Order of two Bloch levels at M in a tetragonal lattice with space group P4/m

A particle in the infinite continuum has H = −∇² + V, with

V = −0.3 C₁ + 0.3 C₂
C₁ = cos x + cos y
C₂ = cos(2x + y) cos z + cos(x − 2y) cos z

The coordinates are the phases bᵢ·r of the cell's reciprocal basis, so ∇² = ∂x² + ∂y² + 1.5∂z², with energies in units of ħ²b₁²/2m. Reciprocal vectors G = (h, j, l) have integer entries, and |G|² = h² + j² + 1.5l².

At Bloch vector k = (1/2, 1/2, 0), sector A is even under (x, y, z) → (−x, −y, −z) and (−y, x, −z). Sector B is even under (−x, −y, −z), and odd under (−y, x, z). Bound their lowest levels, E_A and E_B, and Δ = E_B − E_A.

Bounds are rounded outwards (lower ones down, upper ones up). Percentages, and bounds on Δ for this V, come from the printed numbers.

Term by term, V ≥ v = −(0.3×2 + 0.3×2) = −1.2.

Sector A has symmetrized waves of kinetic energy 0.5, 2, 2.5, …, of which 13 are needed.

function | kinetic energy t | mean square
f₁ = cos(x/2) cos(y/2) | 0.5 | 1/4
f₂ = cos(x/2) cos(y/2) cos z | 2 | 1/8
f₃ = cos(3x/2 + y/2) + cos(x/2 − 3y/2) | 2.5 | 1
f₄ = cos(3x/2 − y/2) + cos(x/2 + 3y/2) | 2.5 | 1
f₅ = cos(3x/2 + y/2) cos z + cos(x/2 − 3y/2) cos z | 4 | 1/2
f₆ = cos(3x/2) cos(3y/2) | 4.5 | 1/4
f₇ = cos(3x/2) cos(3y/2) cos z | 6 | 1/8
f₈ = cos(5x/2 + y/2) + cos(x/2 − 5y/2) | 6.5 | 1
f₉ = cos(5x/2 + y/2) cos z + cos(x/2 − 5y/2) cos z | 8 | 1/2
f₁₀ = cos(5x/2 − y/2) cos z + cos(x/2 + 5y/2) cos z | 8 | 1/2
f₁₁ = cos(5x/2 + 3y/2) cos z + cos(3x/2 − 5y/2) cos z | 10 | 1/2
f₁₂ = cos(5x/2 − 3y/2) cos z + cos(3x/2 + 5y/2) cos z | 10 | 1/2
f₁₃ = cos(7x/2 + 3y/2) cos z + cos(3x/2 − 7y/2) cos z | 16 | 1/2

C₁f₁ = f₁ + (1/4) f₃ + (1/4) f₄
C₂f₁ = (1/4) f₅ + (1/2) f₇ + (1/4) f₉ + (1/4) f₁₁
Vf₁ = −0.3 f₁ − 0.075 f₃ − 0.075 f₄ + 0.075 f₅ + 0.15 f₇ + 0.075 f₉ + 0.075 f₁₁
C₁f₃ = f₁ + (1/2) f₄ + f₆ + (1/2) f₈
C₂f₃ = f₂ + (1/2) f₁₀ + (1/2) f₁₂ + (1/2) f₁₃
Vf₃ = −0.3 f₁ + 0.3 f₂ − 0.15 f₄ − 0.3 f₆ − 0.15 f₈ + 0.15 f₁₀ + 0.15 f₁₂ + 0.15 f₁₃

So f₁ has energy θ = 0.5 − 0.3 = 0.2, and squared couplings (after normalization) w₃ = 0.075²×4 = 0.0225, w₄ = 0.075²×4 = 0.0225, w₅ = 0.075²×2 = 0.01125, w₇ = 0.15²/2 = 0.01125, w₉ = 0.075²×2 = 0.01125 and w₁₁ = 0.075²×2 = 0.01125. Orthogonal to f₁ and f₃, H ≥ t + v ≥ 2 − 1.2 = 0.8. So E = 0.158 is a lower bound if the Schur complement of H − E on f₁ and f₃ is nonnegative. Each other function lowers that by at most the product of its couplings over t + v − E, which leaves 1/4 × [[a, b], [b, c]], with
a = 0.042 − 0.0225/1.142 − 0.01125/2.642 − 0.01125/4.642 − 0.01125/6.642 − 0.01125/8.642 ≥ 0.01262
c = 9.368 − 0.045/0.642 − 0.09/1.142 − 0.09/3.142 − 0.09/5.142 − 0.045/6.642 − 0.045/8.642 − 0.045/14.642 ≥ 9.15789
|b| = |−0.3 − 0.045/1.142| ≤ 0.33941
As a > 0 and ac ≥ b², E_A ≥ 0.158. From above, f₁ + u f₃ has energy (0.2 − 0.6 u + 10 u²)/(1 + 4 u²), and u = 0.032 gives E_A ≤ 0.1903.

Sector B starts at t = 0.5, 2, 2.5, …, of which 13 are needed.

function | t | mean square
g₁ = sin(x/2) sin(y/2) | 0.5 | 1/4
g₂ = sin(x/2) sin(y/2) cos z | 2 | 1/8
g₃ = cos(3x/2 + y/2) − cos(x/2 − 3y/2) | 2.5 | 1
g₄ = cos(3x/2 − y/2) − cos(x/2 + 3y/2) | 2.5 | 1
g₅ = cos(3x/2 + y/2) cos z − cos(x/2 − 3y/2) cos z | 4 | 1/2
g₆ = sin(3x/2) sin(3y/2) | 4.5 | 1/4
g₇ = sin(3x/2) sin(3y/2) cos z | 6 | 1/8
g₈ = cos(5x/2 + y/2) − cos(x/2 − 5y/2) | 6.5 | 1
g₉ = cos(5x/2 + y/2) cos z − cos(x/2 − 5y/2) cos z | 8 | 1/2
g₁₀ = cos(5x/2 − y/2) cos z − cos(x/2 + 5y/2) cos z | 8 | 1/2
g₁₁ = cos(5x/2 + 3y/2) cos z − cos(3x/2 − 5y/2) cos z | 10 | 1/2
g₁₂ = cos(5x/2 − 3y/2) cos z − cos(3x/2 + 5y/2) cos z | 10 | 1/2
g₁₃ = cos(7x/2 + 3y/2) cos z − cos(3x/2 − 7y/2) cos z | 16 | 1/2

C₁g₁ = −g₁ − (1/4) g₃ + (1/4) g₄
C₂g₁ = −(1/4) g₅ − (1/2) g₇ + (1/4) g₉ − (1/4) g₁₁
Vg₁ = 0.3 g₁ + 0.075 g₃ − 0.075 g₄ − 0.075 g₅ − 0.15 g₇ + 0.075 g₉ − 0.075 g₁₁
C₁g₃ = −g₁ + (1/2) g₄ − g₆ + (1/2) g₈
C₂g₃ = −g₂ − (1/2) g₁₀ + (1/2) g₁₂ + (1/2) g₁₃
Vg₃ = 0.3 g₁ − 0.3 g₂ − 0.15 g₄ + 0.3 g₆ − 0.15 g₈ − 0.15 g₁₀ + 0.15 g₁₂ + 0.15 g₁₃

Here θ = 0.5 + 0.3 = 0.8, and w₃ = 0.075²×4 = 0.0225, w₄ = 0.075²×4 = 0.0225, w₅ = 0.075²×2 = 0.01125, w₇ = 0.15²/2 = 0.01125, w₉ = 0.075²×2 = 0.01125 and w₁₁ = 0.075²×2 = 0.01125. Keeping g₁ and g₃, with E = 0.7403 below 2 − 1.2:
a = 0.0597 − 0.0225/0.5597 − 0.01125/2.0597 − 0.01125/4.0597 − 0.01125/6.0597 − 0.01125/8.0597 ≥ 0.00801
c = 7.0388 − 0.045/0.0597 − 0.09/0.5597 − 0.09/2.5597 − 0.09/4.5597 − 0.045/6.0597 − 0.045/8.0597 − 0.045/14.0597 ≥ 6.05312
|b| = |0.3 − 0.045/0.5597| ≤ 0.2196
As a > 0 and ac ≥ b², E_B ≥ 0.7403. From above, g₁ + u g₃ has energy (0.8 + 0.6 u + 10 u²)/(1 + 4 u²), and u = −0.044 gives E_B ≤ 0.7869.

So far 0.55 ≤ Δ ≤ 0.6289, which already puts A lower. Now let P project on a sector's n functions of least kinetic energy, listed above or not. Ritz's upper bound ignores the rest. Schur's lower bound keeps the couplings to them, but lowers V to −1.2 among them. Aronszajn's lowers W = V + 1.2 ≥ 0 to WP(PWP)⁻¹PW, and also bounds the second level, which Temple's inequality needs.

sector | n | Ritz (upper) | Schur | Aronszajn | Temple | (upper − best lower)/splitting | time
A | 1 | 0.200 | 0.151 | 0.153 | 0.049 | 7.9% | 4 ms
A | 4 | 0.1793 | 0.1692 | 0.1694 | 0.1476 | 1.7% | 4 ms
A | 11 | 0.1739 | 0.1706 | 0.1707 | 0.1574 | 0.54% | 5 ms
A | 25 | 0.171073 | 0.171049 | 0.171049 | 0.170858 | 0.0040% | 6 ms
A | 57 | 0.17105112 | 0.17105088 | 0.17105088 | 0.17104717 | 4.0×10⁻⁵% | 11 ms
B | 1 | 0.800 | 0.712 | 0.716 | no bound | 14% | 4 ms
B | 4 | 0.776 | 0.763 | 0.764 | 0.742 | 2.0% | 4 ms
B | 11 | 0.7702 | 0.7670 | 0.7670 | 0.7554 | 0.54% | 5 ms
B | 25 | 0.767592 | 0.767562 | 0.767562 | 0.767331 | 0.0050% | 6 ms
B | 57 | 0.76756557 | 0.76756535 | 0.76756535 | 0.76756191 | 3.7×10⁻⁵% | 11 ms

Hence 0.59651423 ≤ Δ ≤ 0.59651469, and A is lower. Among all the levels at this k (uncertified), E_A is band 1 and E_B is band 4.

First-order perturbation theory gives Δ = 0.6. Second order gives 0.2 − 0.045/2 − 0.01125/3.5 − 0.01125/5.5 − 0.01125/7.5 − 0.01125/9.5 ≈ 0.16956 for A, which is provably too low, by about 0.25% of |Δ|. For B it gives 0.8 − 0.045/2 − 0.01125/3.5 − 0.01125/5.5 − 0.01125/7.5 − 0.01125/9.5 ≈ 0.76956, which is provably too high, by about 0.33% of |Δ|.

With λV in place of V, second order predicts Δ ≈ 0.6 λ.

λ | predicted | certified Δ
−1 | −0.600 | [−0.597, −0.596]
0.25 | 0.150 | [0.149, 0.150]
0.5 | 0.300 | [0.299, 0.300]
1 | 0.600 | [0.596, 0.597]
2 | 1.20 | [1.17, 1.18]
4 | 2.40 | [2.19, 2.20]